Boundary terms in a cluster bound for the attractive Hubbard model on the stub chain at n = 2/3

Spin-½ electrons move on an infinite one-dimensional lattice with sites A, B and C in each cell. Each cell's bonds, with the far end's cell offset in brackets, are of two types:
  α (backbone): A–B, B–A(1), with t = 1
  β (stubs): A–C, with t = 0.7
Coordination numbers are 3 for A, 2 for B, and 1 for C.

  H = −Σ_bonds t T_ij + Σ_sites U d_i,

with T_ij = Σ_σ (c†_iσ c_jσ + h.c.), n_i = n_i↑ + n_i↓ and d_i = n_i↑ n_i↓. Here U = −6. There are n = 2/3 electrons per site, or 2 per cell, and e is the ground-state energy per site.

Take the cluster A0 B0 A1 B1 C1 A2, with sites numbered 1 to 6 in that order. Sites are named by position, so B1 is site B of cell 1. Which equalities between the means of equivalent operators raise its lower bound on e most, starting from equal weights?

Bounds are rounded outwards (lower ones down, upper ones up). Gaps and percentages come from the printed numbers.

Averaging a ground state over the lattice's symmetries keeps its energy and gives equivalent terms equal means. So if a cluster operator h has the same total coefficient, for each type of term, as one cell of H − μ Σ n_i, then 3e − 2μ = ⟨h⟩, which is at least the lowest level λ of h over all sectors of particle number and Sᶻ. Each bound has its own best μ, and a cluster's means refer to a mixture of the lowest states of h with the right density. The cluster has the bonds α 12 23 34 46, β 35. Equal weights give
  h = −0.5(T_12 + T_23 + T_34 + T_46) − 0.7 T_35 − 2(d_1 + d_3 + d_6) − 3(d_2 + d_4) − 6 d_5 − μ[(1/3)(n_1 + n_3 + n_6) + 0.5(n_2 + n_4) + n_5],
and e ≥ −2.4065 at μ ≈ −3.26. The largest sector has 400 states. Some of the means that should agree are (uncertified)
  d_1 0.478, d_3 0.565;
  T_12 0.968, T_23 0.730;
  n_1 1.048, n_3 1.301.

Upper bounds come from trial states. Uncorrelated sites, filled at random so as to minimize just the on-site terms, have energy −2. A Hartree–Fock state with no appreciable local spins and about equal densities on equivalent sites gives e ≤ −2.2675. Matrix-product states of bond dimension 16 and 40 give e ≤ −2.3279 and −2.3280. A gap is the distance from a lower bound to −2.3280, relative to the energy −2 + 2.3280 = 0.3280 gained over the uncorrelated sites.

If operators F and G are equivalent in the lattice, a multiple of F − G may be added to h, and the best one forces ⟨F⟩ = ⟨G⟩. Below, operators are averaged over the permutations generated by (1 6)(2 4). We write P_ij = c†_i↑ c†_i↓ c_j↓ c_j↑ + h.c., X_ij = Σ_σ (c†_iσ c_jσ + h.c.) n_i,−σ and Y_ij = Σ_σ (c†_iσ c_jσ + h.c.)(n_i,−σ − n_j,−σ)². For the five types of operator whose means disagree most, among simple ones on up to three orbitals, imposing just the most violated relation gives
  n_3 T_12 − n_1 T_23, with mean 0.500: e ≥ −2.3997;
  n_2 n_3 − n_1 n_2, with mean 0.410: e ≥ −2.3969;
  Y_12 − Y_23, with mean 0.286: e ≥ −2.3991;
  P_12 − P_23, with mean 0.262: e ≥ −2.3944;
  n_3 − n_1, with mean 0.253: e ≥ −2.4037.
Each step below makes such trials and keeps the best, reoptimizing all coefficients. An arrow is a translation, and ~ another symmetry.
step | F | G | their sites | ⟨F⟩, ⟨G⟩ before | both after | lower bound | its rise as a share of the starting gap
1 | P_12 | P_23 | A0 B0 ~ B0 A1 | 0.607, 0.345 | 0.436 | −2.3944 | 15%
2 | n_3 d_1 | n_1 d_3 | A1 A0 ~ A0 A1 | 0.789, 0.734 | 0.428 | −2.3893 | 6.5%
3 | n_3 T_12 | n_1 T_23 | A1 A0 B0 ~ A0 B0 A1 | 1.006, 0.494 | 0.772 | −2.3602 | 37%
4 | X_21 | X_23 | B0 A0 ~ B0 A1 | 0.397, 0.360 | 0.378 | −2.3594 | 1.0%
5 | d_1 T_23 | d_3 T_12 | A0 B0 A1 ~ A1 A0 B0 | 0.347, 0.322 | 0.361 | −2.3517 | 10%
6 | d_1 d_2 | d_2 d_3 | A0 B0 ~ B0 A1 | 0.058, 0.045 | 0.052 | −2.3514 | 0.4%
7 | n_3 d_2 | n_1 d_2 | A1 B0 ~ A0 B0 | 0.135, 0.112 | 0.127 | −2.3480 | 4.3%
8 | X_12 | X_32 | A0 B0 ~ A1 B0 | 0.475, 0.456 | 0.462 | −2.3478 | 0.3%
9 | n_3 | n_1 | A1 → A0 | 1.176, 1.134 | 1.174 | −2.3470 | 1.0%
10 | d_1 | d_3 | A0 → A1 | 0.524, 0.514 | 0.533 | −2.3416 | 6.9%
11 | T_12 | T_23 | A0 B0 ~ B0 A1 | 0.815, 0.799 | 0.803 | −2.3407 | 1.1%
12 | Y_12 | Y_23 | A0 B0 ~ B0 A1 | 0.705, 0.702 | 0.703 | −2.3407 | 0%

At step 5 the largest mismatch, 0.052 between n_3 and n_1, would have gained 0.0001, against 0.0077 for the one kept. Steps 1, 2, 3, 4, 5, 6, 7, 8 and 12 bring in operators that h did not contain. Rounded to three decimals, the final certificate, at μ = −3.128, adds to h
  −0.04(P_12 − P_23) + 0.008(n_3 d_1 − n_1 d_3) + 0.085(n_3 T_12 − n_1 T_23) + 0.134(X_21 − X_23) + 0.149(d_1 T_23 − d_3 T_12) + 0.107(d_1 d_2 − d_2 d_3) + 0.017(n_3 d_2 − n_1 d_2) + 0.06(X_12 − X_32) + 1.894(n_3 − n_1) + 3.696(d_1 − d_3) + 0.245(T_12 − T_23) + 0.127(Y_12 − Y_23).
With 0, 1, 2, … electrons the lowest levels are about 0.00, −0.01, −0.64, −0.67, −0.766, −0.748, −0.766, −0.52, −0.49, −0.27, −0.20, 0.71, 0.77. The proved minimum gives e ≥ [−0.7663 − 3.128 × 2]/3 ≥ −2.3408. A separate certificate, not shown, has less rounded coefficients, and its own minimum over all particle numbers gives −2.3407.

Optimizing the weights of H's terms imposes 3 relations and gives −2.3415. Whole families, with S_i the spin at i, S_ij = ½ c†_i σ c_j + h.c. (σ being the Pauli matrices) and R_kij = c†_k↑ c†_k↓ (c_i↓ c_j↑ + c_j↓ c_i↑) + h.c., add to that:
family | more relations | lower bound | share of that gap closed
+ S_i·S_j | 1 | −2.3409 | 4.4%
+ X_ij | 3 | −2.3410 | 3.7%
+ Y_ij | 1 | −2.3411 | 3.0%
+ P_ij | 1 | −2.3412 | 2.2%
+ n_i n_j | 1 | −2.3412 | 2.2%
+ n_i d_j | 3 | −2.3412 | 2.2%
+ d_i d_j | 1 | −2.3414 | 0.7%
+ n_k S_i·S_j | 1 | −2.3414 | 0.7%
+ d_k S_i·S_j | 1 | −2.3414 | 0.7%
+ d_k T_ij | 1 | −2.3414 | 0.7%
+ n_k T_ij | 1 | −2.3414 | 0.7%
+ S_k·S_ij | 1 | −2.3414 | 0.7%
+ the families on up to two orbitals together | 11 | −2.3407 | 5.9%
+ the families on up to three orbitals together | 17 | −2.3405 | 7.4%
The first eight families' largest mismatches at the optimized weights are S_2·S_3 −0.041 against S_1·S_2 −0.044; X_12 0.493 against X_32 0.479; Y_12 0.711 against Y_23 0.701; P_23 0.470 against P_12 0.437; n_1 n_2 0.415 against n_2 n_3 0.377; n_1 d_2 0.135 against n_3 d_2 0.120; d_1 d_2 0.056 against d_2 d_3 0.050; n_1 S_2·S_3 −0.051 against n_3 S_1·S_2 −0.054.
The family R_kij, with one relation, gains next to nothing alone and has no row. The last row took 0.5 s from a warm start, and the twelve chosen relations reach 99.7% of its gain over their starting point.

The gap 0.0125 of the best bound splits among the terms of H by the difference of their uncertified means:
term | coefficient per site | mean in the bound | in the best trial state | part of the gap
d_i on A | −2 | 0.54624 | 0.65151 | −0.2105
d_i on B | −2 | 0.25352 | 0.16708 | 0.1729
d_i on C | −2 | 0.05121 | 0.04381 | 0.0148
T_ij on α bonds | −2/3 | 0.80187 | 0.73386 | 0.0453
T_ij on β bonds | −7/30 | 0.44556 | 0.48889 | −0.0101
These approximate parts add up to 0.0124.

Result: −2.3405 ≤ e ≤ −2.3280, a gap of 3.8%. The lower bound comes from adding the families on up to three orbitals together, by a separate certificate that is not shown. The best mean-field energy found, −2.2675, is too high by 0.0605 to 0.0730.